Three charges in a plane, antisymmetric: a lower bound from the local energy, built term by term

Particles 1, 2 and 3 move in the xy plane with masses 1, 1 and 1 and charges −1, −1 and 2, and their centre of mass is at rest. The distances of 1 and 2 from 3 are a and b, and from each other u. Throughout, ∇² stands for Σ∇ᵢ²/mᵢ and ∇f·∇g for Σ∇ᵢf·∇ᵢg/mᵢ, summed over the moving particles. E is the lowest level with orbital angular momentum 0 whose spatial wave function is antisymmetric in 1 and 2 and even under y → −y. In units with ħ = 1, in which the Coulomb energy of unit charges at unit distance is 1,
  H = −∇²/2 + V, with V = −2/a − 2/b + 1/u.
A large variational calculation gives E ≈ −4.15956 (computed), and the continuum for this symmetry starts at −4. The task is to prove a lower bound without a basis set.

Use Hylleraas's coordinates s = a + b, t = a − b and u. Let p = ab, and let c = (a² + b² − u²)/(2ab) be the cosine of the angle at 3. So V = 1/u − 2s/p, and the configurations are |t| ≤ u ≤ s. The lowest state is unique and has no nodes beyond those that its symmetry forces, so it is χ times a function of s, t and u that is even in t, where χ = st. As ∇²χ = 0, ∇²(χf) = χΔf, where Δf = ∇²f + 2∇χ·∇f/χ. Then
  |∇s|² = 4 + 2c, |∇t|² = 4 − 2c, |∇u|² = 2, ∇s·∇t = 0, ∇s·∇u = s(1 − c)/u, ∇t·∇u = t(1 + c)/u, Δs = 8/s + 2s/p + 4c/s, Δt = 8/t − 2t/p − 4c/t, Δu = 6/u.

The local energy of φ = χ exp(−S) is
  W = Hφ/φ = V + ΔS/2 − |∇S|²/2.
For any state ψ of this form, integration by parts gives ⟨ψ|H − W|ψ⟩ = ∫|∇ψ − ψ∇φ/φ|²/2 ≥ 0, so E ≥ inf W (Barta's inequality). Here S must be finite inside the region. It may have cusps, but no kink across a surface, which would add a delta function to W. W is concave in the coefficients of S, so optimizing them is a convex problem with one constraint for each configuration, and only a few constraints are active. Adding a multiple of f to S changes W at the rate Δf/2 − ∇S·∇f. It can raise the best bound by at most its coefficient times the sum of these rates, weighted by the active constraints' Lagrange multipliers. Limits are for ε → 0⁺. Where W diverges, the constraint is that its leading coefficient is not negative, and the rates are those of that coefficient. The rates use the printed coefficients. Multipliers and optimized values are only computed. The multipliers add up to 1, apart from those where W diverges, and negligible ones are left out. “Proved” means that W ≥ the bound, with its denominators cleared, was verified rigorously for all configurations by Bernstein subdivision. Proved bounds are rounded down, and the gaps and their percentages come from the bounds and E as printed.

Start with S = αs + βu, for which
  W = 4α/s + (3β + 1)/u − 2α² − β² − αβs(1 − c)/u + (α − 2)s/p + 2αc/s − α²c.
With β = 0 and α = 2, E ≥ −12 is proved, which leaves a gap of 7.8 to the computed E.
At the optimum, the active constraints are:
  (1) s = 2/ε, t = 1/ε, u = 1/ε (both far away, in line on the same side of 3): W → −3α² − β², multiplier 1
  (2) s = 2 + ε, t = 2, u = 2 (particle 2 at 3, in line on the same side of 3): εW → 2α − 4, multiplier 6

Each new term comes from a scan of simple ones, with constants sized from the variational wave function. Every candidate in turn is added, with all the coefficients roughly optimized, and one is picked by how much of the gap it closes, with a penalty for a long Δf. The other candidates shown are sampled afterwards, favouring those that gain, but leaving out any that beat it or nearly tie. Pairs of the candidates shown are tried too, though some may be skipped. A pair is kept only if it looks clearly better than those tried that include the term picked and have no tiny coefficient. The search also tries dropping a term that it added earlier, or changing any constant in it. These tries are reported only when they are adopted.

Round 1. About 90 candidates are tried for a term γf, including these:
  f = t²/(30 + u²), Δf = 12(2 − c)/(30 + u²) − 4t²/(p(30 + u²)) − 8t²(3 + c)/(30 + u²)² + 16t²u²/(30 + u²)³.
  f = ln(3 + a) + ln(3 + b), Δf = 2/(a(3 + a)) + 2(2 + c)/(s(3 + a)) + 2(2 − c)/(t(3 + a)) − 2/(3 + a)² + 2/(b(3 + b)) + 2(2 + c)/(s(3 + b)) + 2(c − 2)/(t(3 + b)) − 2/(3 + b)².
  f = t⁴/s³, Δf = 40t²(2 − c)/s³ + 12t⁴(2 + c)/s⁵ − 14t⁴/(s³p).
  f = u², Δf = 16. It makes ε²W → −4γ² at s = 1/ε, t = 0, u = 1/ε, so γ = 0.
With all the coefficients optimized again:
  f | rates at (1), (2) | weighted sum | best γ | bound
  t²/(30 + u²) | 0, −0.24 | −1.4 | no gain (meaning under about 1% of what is left to gain)
  ln(3 + a) + ln(3 + b) | 0, 0.67 | 4.0 | 6.4 | −5.2
  t⁴/s³ | 2.3, −14 | −82 | −0.072 | −9.5
Keep ln(3 + a) + ln(3 + b), so that S = αs + βu + γ(ln(3 + a) + ln(3 + b)).
With γ = 6.4, β = 0.2 and α = −0.05, E ≥ −5.23 is proved, which leaves a gap of 1.1.
At the optimum, the active constraints are:
  (1) s = 4.77, t = 4.38, u = 4.38 (in line on the same side of 3): multiplier 0.64
  (2) s = 1/ε + 0.36, t = 1/ε, u = 1/ε + 0.36 (particle 1 far away, in line on opposite sides of 3): multiplier 0.36
Constraint (2) lies on s = 1/ε + ℓ, t = 1/ε, u = 1/ε + ℓ for some ℓ, where
  W → 2(α − 2)/ℓ + 2γ/(ℓ(3 + 0.5ℓ)) − (3γ² + 4γ)/(4(3 + 0.5ℓ)²) − (α + β + 0.5γ/(3 + 0.5ℓ))².

Round 2. About 90 candidates are tried for a term δf, including these:
  f = u/(5 + s), Δf = 6/(u(5 + s)) + 2s(c − 1)/(u(5 + s)²) − 4u(2 + c)/(s(5 + s)²) − 2su/(p(5 + s)²) + 4u(2 + c)/(5 + s)³.
  f = s², Δf = 24 + 4s²/p + 12c. It makes ε²W → −12δ² at s = 1/ε + 2, t = 0, u = 2, so δ = 0.
  f = su²/(200 + s² + t²).
  f = t²/(s + u), Δf = 12(2 − c)/(s + u) − 4t²/(p(s + u)) − 4t²(2 + c)/(s(s + u)²) − 2t²(5 + 2c)/(u(s + u)²) − 2st²/(p(s + u)²) + 4st²(1 − c)/(u(s + u)³) + 4t²(3 + c)/(s + u)³.
  f = u²/(5 + s)³, Δf = 16/(5 + s)³ + 12s(c − 1)/(5 + s)⁴ − 12u²(2 + c)/(s(5 + s)⁴) − 6su²/(p(5 + s)⁴) + 24u²(2 + c)/(5 + s)⁵.
With all the coefficients optimized again:
  f | rates at (1), (2) | weighted sum | best δ | bound
  u/(5 + s) | 0.25, 0 | 0.16 | 3.5 | −4.89
  su²/(200 + s² + t²) | 0.19, −2.6 | −0.81 | −0.35 | −5.02
  t²/(s + u) | −3.3, 0.25 | −2.0 | −0.27 | −4.76
  u²/(5 + s)³ | 0.034, 0 | 0.022 | 25 | −4.85
Keep t²/(s + u), so that S = αs + βu + γ(ln(3 + a) + ln(3 + b)) + δt²/(s + u).
With δ = −0.27, γ = 4.7, β = 0.09 and α = 0.22, E ≥ −4.76 is proved, which leaves a gap of 0.60.
At the optimum, the active constraints are:
  (1) s = 5.94, t = 5.47, u = 5.49 (23° apart as seen from 3): multiplier 0.58
  (2) s = 2.09, t = 1.68, u = 2.09 (in line on opposite sides of 3): multiplier 0.32
  (3) s = 1/ε + 0.46, t = 1/ε, u = 1/ε + 0.46 (particle 1 far away, in line on opposite sides of 3): multiplier 0.1

Round 3. About 90 candidates are tried for a term ηf, including these:
  f = s². It makes ε²W → −12η² at s = 1/ε + 2, t = 0, u = 2, so η = 0.
  f = u³/s², Δf = 6u(3 + 2c)/s² + 4u³(2 + c)/s⁴ − 4u³/(s²p).
  f = t²/(5 + s)³, Δf = 12(2 − c)/(5 + s)³ − 4t²/(p(5 + s)³) − 12t²(2 + c)/(s(5 + s)⁴) − 6st²/(p(5 + s)⁴) + 24t²(2 + c)/(5 + s)⁵.
  f = ln(1 + a) + ln(1 + b), Δf = 2/(a(1 + a)) + 2(2 + c)/(s(1 + a)) + 2(2 − c)/(t(1 + a)) − 2/(1 + a)² + 2/(b(1 + b)) + 2(2 + c)/(s(1 + b)) + 2(c − 2)/(t(1 + b)) − 2/(1 + b)².
  f = u³/(5 + s)³, Δf = 30u/(5 + s)³ + 18su(c − 1)/(5 + s)⁴ − 12u³(2 + c)/(s(5 + s)⁴) − 6su³/(p(5 + s)⁴) + 24u³(2 + c)/(5 + s)⁵.
With all the coefficients optimized again:
  f | rates at (1), (2), (3) | weighted sum | best η | bound
  u³/s² | 10.3, −11.6, −11.0 | 1.2 | 0.077 | −4.71
  t²/(5 + s)³ | 0.00096, 0.027, 0 | 0.0092 | 9.6 | −4.69
  ln(1 + a) + ln(1 + b) | −0.86, 0.55, −0.51 | −0.37 | −0.72 | −4.53
  u³/(5 + s)³ | 0.24, −0.090, 0 | 0.11 | 1.4 | −4.68
Keep ln(1 + a) + ln(1 + b), so that S = αs + βu + γ(ln(3 + a) + ln(3 + b)) + δt²/(s + u) + η(ln(1 + a) + ln(1 + b)).
With η = −0.7, δ = −0.33, γ = 6, β = 0.14 and α = 0.294, E ≥ −4.54 is proved, which leaves a gap of 0.38.
At the optimum, the active constraints are:
  (1) s = 5.8, t = 5.2, u = 5.2 (in line on the same side of 3): multiplier 0.57
  (2) s = 1/ε + 0.61, t = 1/ε, u = 1/ε + 0.61 (particle 1 far away, in line on opposite sides of 3): multiplier 0.37
  (3) s = 1.72, t = 1.63, u = 1.72 (in line on opposite sides of 3): multiplier 0.06
  (4) s = ε, t = 0, u = ε (both at 3, in line on opposite sides of 3): εW → 6α + 3β + 2γ + 9δ + 6η − 7, multiplier 0.059

Round 4. About 90 candidates are tried for a term ζf, including these:
  f = t²/(20 + u), Δf = 12(2 − c)/(20 + u) − 4t²/(p(20 + u)) − 2t²(5 + 2c)/(u(20 + u)²) + 4t²/(20 + u)³.
  f = s²/(2 + s), Δf = 12(2 + c)/(2 + s) + 4s²/(p(2 + s)) − 12s(2 + c)/(2 + s)² − 2s³/(p(2 + s)²) + 4s²(2 + c)/(2 + s)³.
  f = u²/(5 + s)², Δf = 16/(5 + s)² + 8s(c − 1)/(5 + s)³ − 8u²(2 + c)/(s(5 + s)³) − 4su²/(p(5 + s)³) + 12u²(2 + c)/(5 + s)⁴.
  f = ln(20 + u), Δf = 6/(u(20 + u)) − 2/(20 + u)².
With all the coefficients optimized again:
  f | rates at (1), (2), (3), (4) | weighted sum | best ζ | bound
  t²/(20 + u) | −0.79, 7.6, −2.0, 0 | 2.2 | 0.012 | −4.53
  s²/(2 + s) | −3.0, 0.80, 15, 0 | −0.51 | −0.19 | −4.49
  u²/(5 + s)² | 0.32, 0, −0.52, 0 | 0.15 | 0.96 | −4.46
  ln(20 + u) | 0.056, 0, −0.082, 0.15 | 0.036 | 7.9 | −4.45
Keep ln(20 + u), so that S = αs + βu + γ(ln(3 + a) + ln(3 + b)) + δt²/(s + u) + η(ln(1 + a) + ln(1 + b)) + ζ ln(20 + u).
With ζ = 8, η = −1.05, δ = −0.33, γ = 7.9, β = −0.25 and α = 0.007, E ≥ −4.46 is proved, which leaves a gap of 0.30.
The search went further, but those steps are left out, as each gained little or was not proved.

In all, S = 0.007s − 0.25u + 7.9(ln(3 + a) + ln(3 + b)) − 0.33t²/(s + u) − 1.05(ln(1 + a) + ln(1 + b)) + 8 ln(20 + u)
gives E ≥ −4.46. The gap is 3.8% of the first one, and 190% of the binding energy. Optimized, all the terms give −4.45, and leaving out one that was added earlier would give:
  without ln(3 + a) + ln(3 + b): −5.50
  without t²/(s + u): −4.77
  without ln(1 + a) + ln(1 + b): −4.76